Glauber dynamics of the Ising ferromagnet on the martini lattice

Every site of the martini lattice, a honeycomb with every second site replaced by a triangle (each triangle site has 2 triangle bonds and 1 linking bond; each lone site has 3 linking bonds) has a spin + or −. A configuration's weight has a factor 2 per triangle bond with equal spins and 4/3 per linking bond with equal spins. At rate 1 each site is redrawn given the rest. Bound the generator's least nonzero decay rate Δ, for all large periodic systems whose sides are multiples of 6 cells.

All bounds and ranges are rounded outwards (lower limits down, upper ones up). The percentage width comes from the printed bounds.

Dobrushin's bound. A one-site difference between two coupled copies heals at rate 1. It spreads to a neighbour no faster than its influence, the total variation by which it changes that neighbour's law. So Δ ≥ 1 − Σ influence. Throughout, outside neighbours are treated as independent, even if shared or adjacent, which only adds cases. A site's law, as one neighbour (the partner) changes, with one row for each value of its odds:
other neighbours | odds +:− without the partner | P(+) if the partner is +, − | influence
triangle site, triangle bond:
triangle +, linking + | 8:3 | 16/19, 4/7 | 36/133
triangle +, linking − | 3:2 | 3/4, 3/7 | 9/28
triangle −, linking + | 2:3 | 4/7, 1/4 | 9/28
triangle −, linking − | 3:8 | 3/7, 3/19 | 36/133
triangle site, linking bond:
triangle ++ | 4:1 | 16/19, 3/4 | 7/76
triangle +− | 1:1 | 4/7, 3/7 | 1/7
triangle −− | 1:4 | 1/4, 3/19 | 7/76
lone site, linking bond:
linking ++ | 16:9 | 64/91, 4/7 | 12/91
linking +− | 1:1 | 4/7, 3/7 | 1/7
linking −− | 9:16 | 3/7, 27/91 | 12/91
Here weighting triangle and lone sites 5:3 multiplies each term by the neighbour's weight over the site's, and 1 − max(2·9/28 + (3/5)·1/7, 5·1/7) gives Δ ≥ 19/70.

Pairs. Minus the generator is a sum H of projectors hₓ = 1 − (conditional average over site x), which commute unless adjacent, so H² ≥ H + Σ{h,h′} over bonds. Also {h,h′} ≥ −c(th + h′/t) for any t > 0, with c the two sites' maximal correlation given the rest. The largest distinct values:
bond | their odds without each other | joint weights | c²
triangle | 3:2, 3:2 | [[9,3], [3,4]] | 27²/(12·7·12·7) = 81/784
linking | 1:1, 1:1 | [[4,3], [3,4]] | 7²/(7·7·7·7) = 1/49
So the largest c on each bond equals the largest influence, and this gains nothing on Dobrushin.

The coefficient of h may depend on the other sites, which h leaves alone. An exact check shows {h,h′} + ah + a′h′ ≥ 0 with these a, listed by the site's odds without its partner, for partner +, −:
triangle site, triangle bond: 8:3 → 0.29, 0.27; 3:2 → 0.33, 0.33; 3:8 → 0.27, 0.29; 2:3 → 0.33, 0.33
lone site, linking bond: 16:9 → 0.23, 0.21; 1:1 → 0.24, 0.24; 9:16 → 0.21, 0.23
triangle site, linking bond: 4:1 → 0.12, 0.04; 1:1 → 0.09, 0.09; 1:4 → 0.04, 0.12
Over its bonds, a site's a add up, for example, to 2·0.29 + 0.12 = 0.7 amid triangle ++, linking + (triangle); 0.27 + 0.33 + 0.09 = 0.69 amid triangle +−, linking + (triangle); 2·0.33 + 0.04 = 0.7 amid triangle ++, linking − (triangle); 0.33 + 0.27 + 0.09 = 0.69 amid triangle +−, linking − (triangle); 2·0.33 + 0.04 = 0.7 amid triangle −−, linking + (triangle); 0.21 + 2·0.24 = 0.69 amid linking ++− (lone); 2·0.24 + 0.21 = 0.69 amid linking +−− (lone). The largest possible sum is 0.7, so Δ ≥ 0.3.

Clusters. A semidefinite program shares the products in H² among the bonds and the connected sets of k sites, so that each set's Σb{h,h′} + Σah is ≥ 0 for every boundary. Then Δ ≥ 1 − Σa, summed over the sets that contain a site.
k | shapes | boundary cases | Δ ≥ (each a constant) | Δ ≥ (each a depends on the neighbours) | unknowns in the latter | seconds
2 | 2 | 19 | 0.272 | 0.324 | 20 | 0.01
3 | 3 | 59 | 0.328 | 0.3392 | 66 | 0.08
4 | 4 | 107 | 0.3390 | 0.3412 | 110 | 0.6
5 | 5 | 241 | 0.3406 | 0.3416 | 190 | 8
Without the positive products of non-neighbours, k = 5 gives 0.3405.

Upper bound. Δ ≤ ⟨H²⟩/⟨H⟩ for any test function. Take Σεₓuₓ, with u = 1, −1 on +, − and ε of one sign, of size 2:1 on triangle and lone sites. With dₓ = hₓuₓ, the ratio is 1 + 2Σ_bonds Re(ε*ε′)⟨dd′⟩/Σ_sites |ε|²⟨d²⟩. Each average lies between its extremes over all boundary conditions of a surrounding patch:
patch | ⟨d²⟩ triangle | ⟨d²⟩ lone | ⟨dd′⟩ triangle | ⟨dd′⟩ linking | Δ ≤
6 sites (0.02 s) | 0.726 to 0.734 | 0.922 to 0.955 | −0.218 to −0.213 | −0.103 to −0.097 | 0.358
10 sites (0.03 s) | 0.729 to 0.732 | 0.939 to 0.942 | −0.2161 to −0.2153 | −0.1007 to −0.0999 | 0.3455
14 sites (0.05 s) | 0.7306 to 0.7312 | 0.9407 to 0.9415 | −0.216 to −0.2155 | −0.1005 to −0.1002 | 0.3440
20 sites (0.8 s) | 0.7309 to 0.7311 | 0.941 to 0.9412 | −0.21584 to −0.21575 | −0.10035 to −0.10031 | 0.3431
Per cell, the last is 1 + (−24·0.21575 − 12·0.10031)/(12·0.7311 + 0.9412). So 0.3416 ≤ Δ ≤ 0.3431, a width of 0.44% of the upper bound.